Bound states of a network with four attractive vertices and one lead

The wires are AB, AC, BE, CD, CF, EG, FH, FI, GH, GI of length 1. A half-infinite lead starts at G. A continuous ψ has the energy ∫ψ′² + Σαψ(vertex)², with α = −3 at C, E, G and H; α = 0 at D and F; α = 2 at A, B and I. Count the levels λ = −κ² below the continuum, and bound them.

Bounds on λ and κ are rounded outwards (lower ones down, upper ones up), and for the supersolution κ coth κℓ is rounded down and κ/sinh κℓ up. Percentages and factors come from the printed bounds, and are rounded up.

For given vertex values, named after the vertices, the least energy is approached with ψ linear on the wires and nearly constant on the leads:

4A² + 4B² + D² − E² + 3F² − H² + 4I² − 2AB − 2AC − 2BE − 2CD − 2CF − 2EG − 2FH − 2FI − 2GH − 2GI
= (D − C)² + 4(A − B/4 − C/4)² + (15/4)(B − C/15 − 4E/15)² − (19/15)(C + E/19 + 15F/19)² − (24/19)(E − F/24 + 19G/24)² − (H + F + G)² + (115/24)(F + G/5 − 24I/115)² + (8/5)(G − I/2)² + (78/23)I².

With three negative squares, there are exactly three negative levels.

Cutting every wire at its midpoint lowers all levels, and forcing ψ = 0 at a vertex's neighbours raises the lowest. Either way, each attractive vertex is left at the centre of a star, whose κ solves one equation.

vertex | cut star | pinned star
C | κ[3 tanh(κ/2)] = 3, κ ≤ 1.544 | unbound: Σ1/ℓ = 3 ≥ 3
E, H | κ[2 tanh(κ/2)] = 3, κ ≤ 1.981 | κ[2 coth(κ)] = 3, κ ≥ 1.28
G | κ[1 + 3 tanh(κ/2)] = 3, κ ≤ 1.166 | unbound: Σ1/ℓ = 3 ≥ 3

So −3.93 ≤ λ₁ ≤ −1.63.

For given vertex values, the least energy plus κ²∫ψ² is a quadratic form. Its matrix Q has the diagonal α + κ×(leads) + Σκ coth κℓ and the off-diagonals −κ/sinh κℓ. At κ = 1.55, (κ coth κℓ, κ/sinh κℓ) is (1.696, 0.690) for ℓ = 1. Rounded down and applied to (1, 3, 2, 1, 22, 4, 9, 23, 2), Q gives

A: 5.392×1 − 0.690×(3 + 2) = 1.942
B: 5.392×3 − 0.690×(1 + 22) = 0.306
C: 2.088×2 − 0.690×(1 + 1 + 4) = 0.036
D: 1.696×1 − 0.690×2 = 0.316
E: 0.392×22 − 0.690×(3 + 9) = 0.344
F: 5.088×4 − 0.690×(2 + 23 + 2) = 1.722
G: 3.638×9 − 0.690×(22 + 23 + 2) = 0.312
H: 0.392×23 − 0.690×(4 + 9) = 0.046
I: 5.392×2 − 0.690×(4 + 9) = 1.814

Such a positive vector with no negative row (a supersolution) makes Q positive semidefinite, so λ₁ ≥ −2.4025. In general Q has one negative pivot for each level below −κ². Take the pivots from A to I.

At κ = 1.54 they are 5.38, 5.29, 1.97, 1.45, 0.286, 4.78, 1.93, 0.027, 0.549, and at 1.539 the negative one is I's −0.27, so −2.3716 ≤ λ₁ ≤ −2.3685.
At κ = 1.372 they are 5.12, 5.01, 1.57, 1.21, 0.011, 4.22, −48.9, 0.0054, 2.50, and at 1.371 the negative ones are G's −58 and I's −2.4, so −1.8824 ≤ λ₂ ≤ −1.8796.
At κ = 0.971 they are 4.59, 4.43, 0.722, 0.275, −0.580, −0.865, 3.21, 0.057, 1.26, and at 0.97 the negative ones are E's −0.58, F's −0.95 and H's −0.0060, so −0.9429 ≤ λ₃ ≤ −0.9409.

Against those upper bounds, κ² of the deepest cut stars overstates the binding energies by at most 66%, a factor of 2.1 and a factor of 2.6, and the supersolution, with κ set just above the numerical ground state's, overstates the first by at most 1.5%.

With R the inverse of the zero-energy form's matrix, changing one α by −1/Rᵥᵥ makes that form singular, and a level passes through zero.

vertex | α | Rᵥᵥ | the count becomes
A | 2 | 17/78 | 4 for α < −44/17 ≈ −2.59
B | 2 | 37/156 | 4 for α < −82/37 ≈ −2.22
C | −3 | −33/52 | 2 for α ≥ −47/33 ≈ −1.42
D | 0 | 19/52 | 4 for α < −52/19 ≈ −2.74
E | −3 | −9/26 | 2 for α ≥ −1/9 ≈ −0.111
F | 0 | 37/156 | 4 for α < −156/37 ≈ −4.22
G | −3 | 109/156 | 4 for α < −483/109 ≈ −4.43
H | −3 | −11/39 | 2 for α ≥ 6/11 ≈ 0.545
I | 2 | 23/78 | 4 for α < −32/23 ≈ −1.39